Slowest relaxation of a stirred mixture of 4 species

N particles react by
A + C ⇌ 2B, k = 1 forward, 1 back
A + D ⇌ B + C, k = 1 forward, 3 back
B + D ⇌ 2C, k = 1 forward, 3 back
at rates k·nn′/N, or k·n(n − 1)/N for like reactants. Bound the master equation's least nonzero decay rate Δ, over all compositions, as N → ∞.

All bounds are rounded outwards (lower ones down, upper ones up). The percentage width comes from the printed bounds.

Write dp/dt = −Hp/N. Detailed balance holds at A:B:C:D = 1:1:1:3, so H is similar to a sum of positive terms hᵢⱼ, one for each pair of particles. It conserves n(B) + 2n(C) + 3n(D). Two particles: H = [[1,−2], [−1,2]] on AC,BB; H = [[1,−3], [−1,3]] on AD,BC; H = [[1,−6], [−1,6]] on BD,CC; and H = 0 on any other pair. So a pair term has norm 7.

Upper bounds. The fractions obey a′ = −ac − ad + b² + 3bc, b′ = 2ac + ad − 2b² − 3bc − bd + 3c², c′ = −ac + ad + b² − 3bc + 2bd − 6c², d′ = −ad + 3bc − bd + 3c². Near an equilibrium, linear observables are eigenfunctions up to an error of order 1/√N, so each nonzero eigenvalue x of the linearized dynamics is at least Δ. Among the species present, its matrix is minus the Jacobian. For absent species it is instead minus the rate matrix of one such particle in that background, which counts as lost when a reaction leaves two of them. A search for equilibria with low x gave these examples. By composition A:B:C:D,
1:0:0:0 has [[0,0,0,0], [0,0,0,0], [0,0,1,0], [0,0,0,1]], x²(x − 1)² = 0, so Δ ≤ 1.
0:0:0:1 has [[1,0,0,0], [0,1,0,0], [0,0,0,0], [0,0,0,0]], x²(x − 1)² = 0, so Δ ≤ 1.
72:12:2:1 has [[3,−30,36,72], [−5,55,−120,−60], [1,−20,132,−96], [1,−5,−48,84]]/87, x²(2523x² − 7946x + 5405) = 0, so Δ ≤ 0.9939.
1:1:1:3 has [[4,−5,−2,1], [−5,10,−5,0], [−2,−5,16,−3], [3,0,−9,2]]/6, x²(x − 2)(3x − 10) = 0, so Δ ≤ 2.
1:2:4:24 has [[28,−16,−5,1], [−32,44,−20,1], [−20,−40,55,−5], [24,12,−30,3]]/31, x²(961x² − 4030x + 3975) = 0, so Δ ≤ (65 − 5√10)/31 ≤ 1.587.

Lower bounds. H² sums products of pair terms that coincide (≥ 0), share one particle (T) or are disjoint (R ≥ 0). If T + tR ≥ κH for n particles and some fixed t, averaging over the n-subsets of N particles gives T + tR(n − 3)/(N − 3) ≥ κH(N − 2)/(n − 2). For large N the left side is at most H², so Δ ≥ κ/(n − 2). For n = 3, κ is the least generalized eigenvalue away from the zero mode. On the classes of connected states on which H acts, leaving out repeated spectra:
AAC,ABB: H = [[2,−2], [−2,2]], T = [[2,−2], [−2,2]], κ = 1
AAD,ABC,BBB: H = [[2,−3,0], [−2,4,−6], [0,−1,6]], T = [[2,−6,18], [−4,13,−42], [2,−7,24]], κ² − 5κ + 1 = 0, κ = (5 − √21)/2
ABD,ACC,BBC: H = [[2,−6,−6], [−1,8,−2], [−1,−2,8]], T = [[5,−6,−24], [−1,26,−20], [−4,−20,44]], 5κ² − 40κ + 62 = 0, κ = (20 − 3√10)/5
ACD,BBD,BCC: H = [[2,−2,−6], [−1,4,−6], [−1,−2,12]], T = [[5,6,−48], [3,10,−48], [−8,−16,96]], (3κ − 2)(κ − 8) = 0, κ = 2/3
ADD,BCD,CCC: H = [[2,−3,0], [−2,4,−18], [0,−1,18]], T = [[2,−6,54], [−4,21,−270], [2,−15,216]], κ² − 13κ + 9 = 0, κ = (13 − √133)/2
So Δ ≥ 0.208.
For n = 4, t = 1, κ is the least generalized eigenvalue away from the zero mode. On the classes of connected states on which H acts, leaving out repeated spectra:
AAAC,AABB: H = [[3,−2], [−3,2]], T + R = [[6,−4], [−6,4]], κ = 2
AAAD,AABC,ABBB: H = [[3,−3,0], [−3,5,−6], [0,−2,6]], T + R = [[6,−12,18], [−12,28,−48], [6,−16,30]], κ² − 7κ + 4 = 0, κ = (7 − √33)/2
AABD,AACC,ABBC,BBBB: H = [[3,−6,−6,0], [−1,10,−2,0], [−2,−4,9,−12], [0,0,−1,12]], T + R = [[12,−12,−36,72], [−2,60,−26,24], [−12,−52,80,−216], [2,4,−18,120]], 2κ³ − 43κ² + 272κ − 504 = 0, κ = 3.353
AACD,ABBD,ABCC,BBBC: H = [[4,−2,−6,0], [−2,5,−6,−9], [−2,−2,14,−6], [0,−1,−2,15]], T + R = [[18,0,−72,54], [0,26,−42,−108], [−24,−14,160,−138], [6,−12,−46,192]], 17κ³ − 431κ² + 3014κ − 4842 = 0, κ = 2.287
AADD,ABCD,ACCC,BBBD,BBCC: H = [[4,−3,0,0,0], [−4,6,−18,−6,−12], [0,−1,21,0,−2], [0,−1,0,9,−6], [0,−1,−3,−3,20]], T + R = [[12,−18,54,18,36], [−24,58,−324,−36,−192], [4,−18,330,12,−64], [4,−6,36,66,−120], [4,−16,−96,−60,340]], 31κ⁴ − 1268κ³ + 16774κ² − 76904κ + 84648 = 0, κ = 1.586
ABDD,ACCD,BBCD,BCCC: H = [[4,−6,−6,0], [−2,9,−2,−9], [−2,−2,10,−18], [0,−1,−2,27]], T + R = [[18,−24,−48,162], [−8,54,−2,−252], [−16,−2,108,−522], [6,−28,−58,612]], (κ − 7)(17κ² − 458κ + 1470) = 0, κ = 3.725
ACDD,BBDD,BCCD,CCCC: H = [[3,−2,−6,0], [−1,6,−6,0], [−2,−4,13,−36], [0,0,−1,36]], T + R = [[12,12,−60,216], [6,28,−66,216], [−20,−44,168,−1512], [2,4,−42,1080]], 4κ³ − 165κ² + 1368κ − 1896 = 0, κ = 1.733
ADDD,BCDD,CCCD: H = [[3,−3,0], [−3,5,−18], [0,−2,18]], T + R = [[6,−12,54], [−12,44,−288], [6,−32,234]], κ² − 15κ + 20 = 0, κ = (15 − √145)/2
So Δ ≥ 0.313.

Lower bounds on Δ as n grows. Knabe's version uses only the n-particle gap ε and the pair term's norm, and the other columns are κ/(n − 2):
n | largest matrix | gap ε of H ≥ | Knabe (ε − 7)/(n − 2) | t = 0 | t = 1 | t = 100 | seconds
3 | 3 | 4 | none | 0.208 | 0.208 | 0.208 | 0.05
4 | 5 | 4.354 | none | 0.313 | 0.313 | 0.313 | 0.06
5 | 6 | 4.837 | none | 0.381 | 0.381 | 0.381 | 0.08
7 | 10 | 6 | none | 0.469 | 0.469 | 0.469 | 0.1
10 | 18 | 8 | 1/8 | 0.547 | 0.547 | 0.547 | 0.2
15 | 36 | 11.67 | 0.359 | 0.621 | 0.621 | 0.621 | 0.4
25 | 91 | 19.63 | 0.549 | 0.698 | 0.698 | 0.698 | 1

So 0.698 ≤ Δ ≤ 0.9939, a width of 30% of the upper bound. A worst state (uncertified) at n = 25, t = 100 has mean composition 94:2:1:3%, against 83:14:2:1% for the best equilibrium above.